Lower bounds from spin-reflection positivity for a 16-site piece of the square lattice in the attractive Hubbard model

The sites, with one orbital each, lie on a square grid:

 1   2   3   4   5   6
 7   8       9      10
    11  12  13  14  15
                16

The 18 nearest-neighbour bonds are 1–2–3–4–5–6, 7–8, 11–12–13–14–15, 1–7, 2–8, 4–9, 6–10, 8–11, 9–13, 10–15 and 14–16. The Hamiltonian is H = −t Σ hᵢⱼ + U Σ nᵢ↑nᵢ↓, where hᵢⱼ = Σσ (c†ᵢσ cⱼσ + h.c.) hops along a bond. Here t = 1 and U = −4, so energies are in units of t.

E(N) is the lowest energy of this finite lattice model with N electrons. We certify E(4) and its even neighbours.

Bounds are rounded outwards (lower ones down, upper ones up), unless marked ≈. Differences and percentages come from the printed numbers, and errors marked < are rounded up.

Every multiplet of 4 electrons has a state with two of each spin. Its amplitudes form a 120×120 matrix W, indexed by the up and down occupations a and b. H acts as L(W) = TW + WT + D∘W, where T is the one-body operator for two spinless fermions, ∘ multiplies entries and D(a, b) = −4a·b. So D is minus a Gram matrix.

Replacing a Hermitian W by |W| can't raise that term and changes no other, so some lowest state has W₀ ⪰ 0 (Lieb). If W ≻ 0 and L(W) ⪰ eW, then E(4) tr(W₀W) = tr(W₀L(W)) ≥ e tr(W₀W). This matrix form of Barta's bound needs only 120×120 factorizations for 14,400 amplitudes. The one-electron levels are ±2.398, ±2.127, ±1.792, ±1.557, ±1.205, ±0.627, ±0.454 and ±0.205. W = 1 has L(W) = 2T − 8, so the lowest two give e ≈ 2×(−4.525) − 8 = −17.050. The best determinant found gives −11.13421 and a converged Lanczos vector −12.15996. Errors below are measured from the latter, as shares of the correlation energy between the two, 1.02575.

The matrix exp(−βT) is a number-projected BCS state, and multiplying its entries by exp(−gD), a Gutzwiller factor, keeps it positive. With tr W² = 1 and δ = 10⁻⁷ added to the diagonal, the largest e and the Rayleigh quotient bracket E(4) (a dash is below −100):

β | g = 0 | g = 0.05 | g = 0.1 | g = 0.2 | g = 0.3
0.3 | [−13.6, −11.17] | [−14.0, −10.8] | [−14.4, −10.5] | [−15.0, −9.9] | [−15.6, −9.3]
0.5 | [−25, −11.59] | [−12.96, −11.57] | [−13.4, −11.37] | [−14.1, −10.7] | [−14.8, −10.0]
0.7 | [−59, −11.52] | [−19.7, −11.73] | [−12.76, −11.73] | [−13.5, −11.25] | [−14.3, −10.5]
1.5 | [–, −10.9] | [−35, −11.45] | [−18.8, −11.79] | [−13.5, −11.88] | [−13.3, −11.35]
3 | [–, −10.6] | [−43, −11.1] | [−25, −11.50] | [−17.1, −11.85] | [−15.2, −11.54]
10 | [–, −10.3] | [−53, −10.8] | [−33, −11.18] | [−23, −11.60] | [−19.5, −11.45]

The best lower bound here, at β = 0.7 and g = 0.1, errs by 58%, and the best upper bound, at β = 1.5 and g = 0.2, by 27%. Lanczos vectors grown from W = 1 needn't be positive, so δ is tuned for their lower bounds.

steps | least eigenvalue of W | δ | E(4) ≥ | error | E(4) ≤ | error
4 | −0.01 | 0.03 | −13.03 | 85% | −11.679 | 47%
8 | −0.01 | 0.1 | −13.56 | 136% | −12.053 | 10%
12 | −0.004 | 0.03 | −14.06 | 185% | −12.138 | 2.1%
16 | −0.004 | 0.1 | −15.45 | 321% | −12.1556 | 0.43%
24 | 8×10⁻⁵ | 0.001 | −12.65 | 48% | −12.15972 | 0.023%
32 | 9×10⁻⁵ | 10⁻⁴ | −12.209 | 4.8% | −12.15996 | <0.0010%

After 93 Lanczos steps, W's eigenvalues begin 0.765, 0.314, 0.255, 0.243 and 0.187. With δ = 10⁻⁹ it proves −12.15997 ≤ E(4) ≤ −12.15996, in 0.07 s. Other sectors go the same way.

N | size of W | free electrons | E(N) ≥ | E(N) ≤ | E(N) − E(N − 2)
2 | 16 | −4.796 | −6.1728 | −6.1727 | –
4 | 120 | −9.050 | −12.1600 | −12.1599 | [−5.9873, −5.9871]
6 | 560 | −12.634 | −17.8811 | −17.8810 | [−5.7212, −5.7210]

So at N = 4 the next pair costs 0.2659 to 0.2663 more than the last, against 0.670 for free electrons.